Beyond T2 with three-electron density matrices: S-nitrosomethanethiol (CH₃SNO) with its C–S–N–O dihedral at 90°, (6e, 6o)

The model geometry is Cs, with these bond lengths in Å: C–S 1.79; N–S 1.82; N–O 1.17; C–H1, C–H3 1.09; C–H2 1.10. Angles: N–S–C 102°, O–N–S 117°, H2–C–S 107°, H1–C–S 111°. Dihedrals: H1–C–S–N −119°, O–N–S–C 0°, N–S–C–H2 0°. From there the two halves turn rigidly about N–S, until the dihedral C–S–N–O is 90°. H is the Coulomb Hamiltonian of 6 electrons in the 6 natural orbitals of a singlet CASSCF/6-31G solution, with 17 inner orbitals kept full. This finite model is defined by its integrals in double precision, and its lower bounds say nothing about the continuum.

Orbitals (main atomic weights):
1: σ(C–H2); C 2p 49%, H2 1s 41%
2: σ(N–S); N 2p 53%, S 3p 42%
3: π(N–O); O 2p 56%, N 2p 44%
4: π*(N–O); N 2p 55%, O 2p 44%
5: σ*(N–S); S 3p 46%, N 2p 34%
6: σ*(C–H2); H2 1s 54%, C 2p 31%

The determinant Φ with occupations |222000⟩ lies at −566.1805 hartree. E is H's lowest singlet eigenvalue, in millihartree (mEh) from there, and −E will be called the correlation energy. How much of the gap that the two-electron conditions leave do the four three-electron conditions close, and which of them matter?

Energy bounds are rounded outwards (lower ones down, upper ones up). The gaps and percentages that follow come from the printed numbers, and are rounded up where marked ≤.

⟨H⟩ is linear in the one- and two-electron density matrices (the moments), so its minimum under conditions that every state obeys is a lower bound, here certified in interval arithmetic. The minimizing moments are called the optimum. With annihilators a, occupations n = a†a and their total N, ⟨B†B⟩ ≥ 0 for any linear combination B of monomials aa (D), a†a† (Q) or a†a (G). For aaa (T1) or a†aa (T2), the three-electron terms cancel in ⟨B†B + BB†⟩ ≥ 0. The moments are spin-invariant, and obey the sum rules ⟨X(N − 6)⟩ = ⟨XS_z⟩ = 0 for X = 1 or a†a.

Full CI (175 singlet functions) gives a state Ψ with the leading weights |222000⟩ 0.906, |220200⟩ 0.054, |202020⟩ 0.025, |022002⟩ 0.0079, |211110⟩ 0.0033, |200220⟩ 0.0017. Ψ proves E ≤ −99.4709 and is numerically exact, so a lower bound's gap to that is its own slack. With two-electron moments alone:
conditions | E ≥ | gap | gap over −E | seconds
DQG | −101.97 | 2.4991 | 2.5% | 0.3
DQG+T1 | −99.909 | 0.4381 | 0.44% | 0.5
DQG+T1+T2 | −99.5589 | 0.0880 | 0.088% | 2.6

T1 and T2 each ask only that a sum of two squares be positive. With three-electron moments as further unknowns, each square can be held positive alone: ⟨B†B⟩ ≥ 0 for B of type aaa (D3) and a†a†a† (Q3), which add up to T1, and a†aa (E3) and a†a†a (F3), which add up to T2. The sum rules, now also with X = a†a†aa, tie the 20 electron triples to the 15 pairs. The unknowns grow from 372 to 3,067, and the new conditions are matrices of these sizes.
operators | size
D3, Q3, spin 1/2 | 70
D3, Q3, spin 3/2 | 20
E3, F3, spin 1/2 | 216
E3, F3, spin 3/2 | 90

Each line below adds some of them to DQG+T1+T2. An eigenvalue is the least value of a condition's mean square over B with coefficients of norm 1, and the last column has those below −10⁻⁵ of the conditions left out, at the optimum found. That optimum is uncertified. Its three-electron moments do not enter ⟨H⟩ and need not be unique, so one violated inequality can sometimes be mended at no cost, even where the whole condition cannot.
added | E ≥ | gap over −E | share of the DQG+T1+T2 gap closed | seconds | eigenvalues
D3 and Q3 | −99.5588 | 0.088% | 0.1% | 31 | E3 −0.0010, F3 −0.00096
E3 | −99.4715 | 0.00060% | 99.3% | 32 | Q3 −0.00009, F3 −0.00013
F3 | −99.4715 | 0.00060% | 99.3% | 33 | D3 −0.00007, E3 −0.00007
E3 and F3 | −99.4711 | ≤ 0.00021% | 99.8% | 53 | –
all four | −99.4711 | ≤ 0.00021% | 99.8% | 49 | –

With D3 and Q3, the optimum violates E3, for example on orbitals 1 [σ(C–H2)], 2 [σ(N–S)], 3 [π(N–O)], 4 [π*(N–O)], 5 [σ*(N–S)] and 6 [σ*(C–H2)]. Take B₁ = a†₄↑a₃↑a₂↑, B₂ = a†₃↓a₄↓a₂↑ and B₃ = a†₁↑a₆↑a₅↑.
rounded mean of | Ψ | optimum
B₁†B₁ = n₂↑n₃↑(1−n₄↑) = n₂↑n₃↑ − n₂↑n₃↑n₄↑ | 0.91486 | 0.91450
B₂†B₂ = n₂↑(1−n₃↓)n₄↓ | 0.05484 | 0.05499
B₃†B₃ = (1−n₁↑)n₅↑n₆↑ | 0.00031 | 0.00032
B₁†B₂ = n₂↑a†₃↑a†₃↓a₄↓a₄↑ | −0.22359 | −0.22381
B₁†B₃ = a†₂↑a†₃↑a₄↑a†₁↑a₆↑a₅↑ = −a†₁↑a†₂↑a†₃↑a₆↑a₅↑a₄↑ | 0.00000 | 0.00119
B₂†B₃ = a†₂↑a†₄↓a₃↓a†₁↑a₆↑a₅↑ = −a†₁↑a†₂↑a†₄↓a₆↑a₅↑a₃↓ | 0.00000 | 0.00029
For B = B₁ + 4B₂ − 4B₃, the last column gives ⟨B†B⟩ = 0.91450 + 16×0.05499 + 16×0.00032 − 8×0.22381 − 8×0.00119 − 32×0.00029 = −0.00982, against 0.00854 in Ψ. T2 lets this pass, because the optimum's ⟨BB†⟩ is about 16, which makes up for it. Imposing this 3×3 block alone gains next to nothing.

The optima can be compared with Ψ. In this selection, n with no arrow counts both spins.
rounded mean of | Ψ | all four | DQG+T1+T2 | DQG
n₁ | 1.982 | 1.982 | 1.982 | 1.982
n₂ | 1.942 | 1.942 | 1.942 | 1.939
n₃ | 1.884 | 1.884 | 1.883 | 1.881
n₄ | 0.117 | 0.117 | 0.117 | 0.120
n₅ | 0.057 | 0.057 | 0.058 | 0.061
n₆ | 0.018 | 0.018 | 0.018 | 0.018
a†₄↑a†₄↓a₃↓a₃↑ | −0.230 | −0.230 | −0.230 | −0.233
a†₅↑a†₅↓a₂↓a₂↑ | −0.161 | −0.161 | −0.161 | −0.165
a†₆↑a†₆↓a₁↓a₁↑ | −0.093 | −0.093 | −0.093 | −0.093

So −99.4711 ≤ E ≤ −99.4709. The three-electron conditions close the gap to 0.0002 mEh, for 19 times the run time.